Pairing of 7 active electrons in shells of a circular disc: quasi-spin bounds

Above 14 frozen levels, the model keeps six levels at ε = 0, 1.2, 1.6, 2.6, 2.9, 4.6 (in model units), with room for 2, 2, 1, 2, 2, 2 time-reversed pairs. Of the 7 electrons, one in level 6 stays unpaired (seniority 1), and its fixed energy 4.6 is left out. With p_j pairs in level j, and S₊ = Σ S_j₊ creating a pair in any state,
H = 2.4 p₂ + 3.2 p₃ + 5.2 p₄ + 5.8 p₅ + 9.2 p₆ − G S₊S₋, G = 0.8.
Bound the lowest energy E in this sector.

Bounds are rounded outwards (lower ones down, upper ones up), and the terms that go into them to the safe side. Gaps come from the printed numbers, unless stated otherwise.

Blocking leaves Ω = 2, 2, 1, 2, 2, 1 places for 3 pairs. The levels are quasi-spins 1, 1, 1/2, 1, 1, 1/2, with S_j₊S_j₋ = p_j(Ω_j − p_j + 1). The Fermi sea p = (2, 1, 0, 0, 0, 0) gives E ≤ 2.4 − 0.8·(2·1 + 1·2) = −0.8. The total quasi-spin is ≤ 5, so its Casimir gives S₊S₋ ≤ 3·8 = 24 and E ≥ 2.4 − 0.8·24 = −16.8. The state φ that attains 24 fills each level to 3/10, and has energy (3/10)·39.2 − 19.2 ≤ −7.44.

Cauchy–Schwarz. With weights w = 0.26, 0.24, 0.11, 0.17, 0.16, 0.06 of sum 1, S₊S₋ ≤ Σ S_j₊S_j₋/w_j, so H ≥ Σ f_j(p_j) with convex f_j:
f₁ = −(0.8/0.26) p(3 − p), increments −6.15, 0
f₂ = 2.4 p − (0.8/0.24) p(3 − p), increments −4.27, 2.40
f₃ = 3.2 p − (0.8/0.11) p(2 − p), increments −4.07
f₄ = 5.2 p − (0.8/0.17) p(3 − p), increments −4.21, 5.20
f₅ = 5.8 p − (0.8/0.16) p(3 − p), increments −4.20, 5.80
f₆ = 9.2 p − (0.8/0.06) p(2 − p), increments −4.13
The 3 smallest increments end at −4.21 (next: −4.20) and give p = (1, 1, 0, 1, 0, 0), so E ≥ −6.154 − 4.267 + 0 − 4.212 + 0 + 0 ≥ −14.64.

Schur complement. The state φ draws 3 of 10 places without replacement, so its energy variance is (3·7/9)·[227.76/10 − (39.2/10)²] ≤ 17.29. Orthogonal to φ the quasi-spin is ≤ 4, so S₊S₋ ≤ 2·7 and H ≥ 2.4 − 0.8·14 = −8.8. The lower root of (−7.44 − E)(−8.8 − E) = 17.29 gives E ≥ −12.34.

Two-level pieces. Write H as a sum of five pieces, each with one step of the spectrum and a share of G, so that E is at least the sum of their minima. With q pairs above level k, a piece is tridiagonal in q, for two quasi-spins that Perron–Frobenius makes maximal.
k | piece | quasi-spins | q | lowest ≥
1 | 2.4 q − 0.32 S₊S₋ | 1, 4 | 1 to 3 | −2.710
2 | 0.8 q − 0.12 S₊S₋ | 2, 3 | 0 to 3 | −1.753
3 | 2 q − 0.28 S₊S₋ | 5/2, 5/2 | 0 to 3 | −4.527
4 | 0.6 q − 0.056 S₊S₋ | 7/2, 3/2 | 0 to 3 | −1.040
5 | 3.4 q − 0.024 S₊S₋ | 9/2, 1/2 | 0 to 1 | −0.508
Piece 1 has diagonal (−0.8, −0.32, 1.44) and off-diagonal −0.32·(√28, 6). Shifted by 2.710, its pivots are 1.91, 0.889, 0.0026 > 0.
Piece 2 has diagonal (−0.72, −0.64, −0.08, 0.96) and off-diagonal −0.12·(6, √60, √48). Shifted by 1.753, its pivots are 1.03, 0.611, 0.259, 0.047 > 0.
Piece 5 has diagonal (−0.504, 2.992) and off-diagonal −0.024·(√21). Shifted by 0.508, its pivots are 0.00400, 0.48 > 0.
Summing all five, E ≥ −10.54.

Barta. No off-diagonal element of H is positive, so E is at least the least local energy Hψ/ψ of any ψ > 0. With the amplitude Π x_j^p_j on each placement of the 3 pairs, Hψ/ψ = Σ 2ε_j p_j − G[3 + (Σ p_j/x_j)(Σ (Ω_j − p_j) x_j)]. For x = 1, 0.692, 0.614, 0.499, 0.47, 0.354, the five lowest of the 40 fillings p and the highest are
(2, 1, 0, 0, 0, 0): 2.4 − 0.8·(3 + 3.4451·3.598) ≥ −9.917
(0, 2, 1, 0, 0, 0): 8 − 0.8·(3 + 4.51884·4.292) ≥ −9.916
(0, 0, 0, 0, 2, 1): 20.8 − 0.8·(3 + 7.0802·4.996) ≥ −9.899
(0, 0, 1, 2, 0, 0): 13.6 − 0.8·(3 + 5.6367·4.678) ≥ −9.895
(0, 0, 1, 0, 2, 0): 14.8 − 0.8·(3 + 5.884·4.736) ≥ −9.894
(2, 0, 0, 0, 0, 1): 9.2 − 0.8·(3 + 4.8249·3.936) ≥ −8.393
So E ≥ −9.917.

The projected BCS state (S₁₊ + 0.71 S₂₊ + 0.63 S₃₊ + 0.5 S₄₊ + 0.46 S₅₊ + 0.34 S₆₊)³|blocked⟩/3! has a squared norm of about 8.99, the t³ coefficient of (1 + t)² (1 + 0.5041 t)² (1 + 0.3969 t) (1 + 0.25 t)² (1 + 0.2116 t)² (1 + 0.1156 t). It has ⟨p⟩ ≈ 1.11, 0.723, 0.301, 0.411, 0.355, 0.102 and, from unrounded values, Σ 2ε_j⟨p_j⟩ ≤ 7.82806 and ⟨S₊S₋⟩ ≥ 21.64207, so E ≤ 7.82806 − 0.8·21.64207 ≤ −9.4855. Barta's least and greatest local energies Hψ/ψ for a converged ψ > 0 (40 components, 20 ms) give −9.4900 ≤ E ≤ −9.4899, with ⟨p⟩ ≈ 1.11, 0.722, 0.305, 0.403, 0.359, 0.0997. That upper bound is a gain of 8.6899 on the sea, of which this projected state misses 0.051%.

The column G = 0.8 gives the gap from each lower bound above to −9.4899, as a share of that gain. The other two use their own gains, and retuned, unrounded bounds.
method | G = 0.2 | G = 0.8 | G = 3.2 | time
Casimir | 663% | 84% | 16% | <1 ms
Cauchy–Schwarz | 191% | 59% | 35% | 80 ms
Schur | 639% | 33% | 0.37% | <1 ms
two-level pieces | 150% | 12% | 0.73% | 0.1 s
Barta | 67% | 4.9% | 0.21% | 30 ms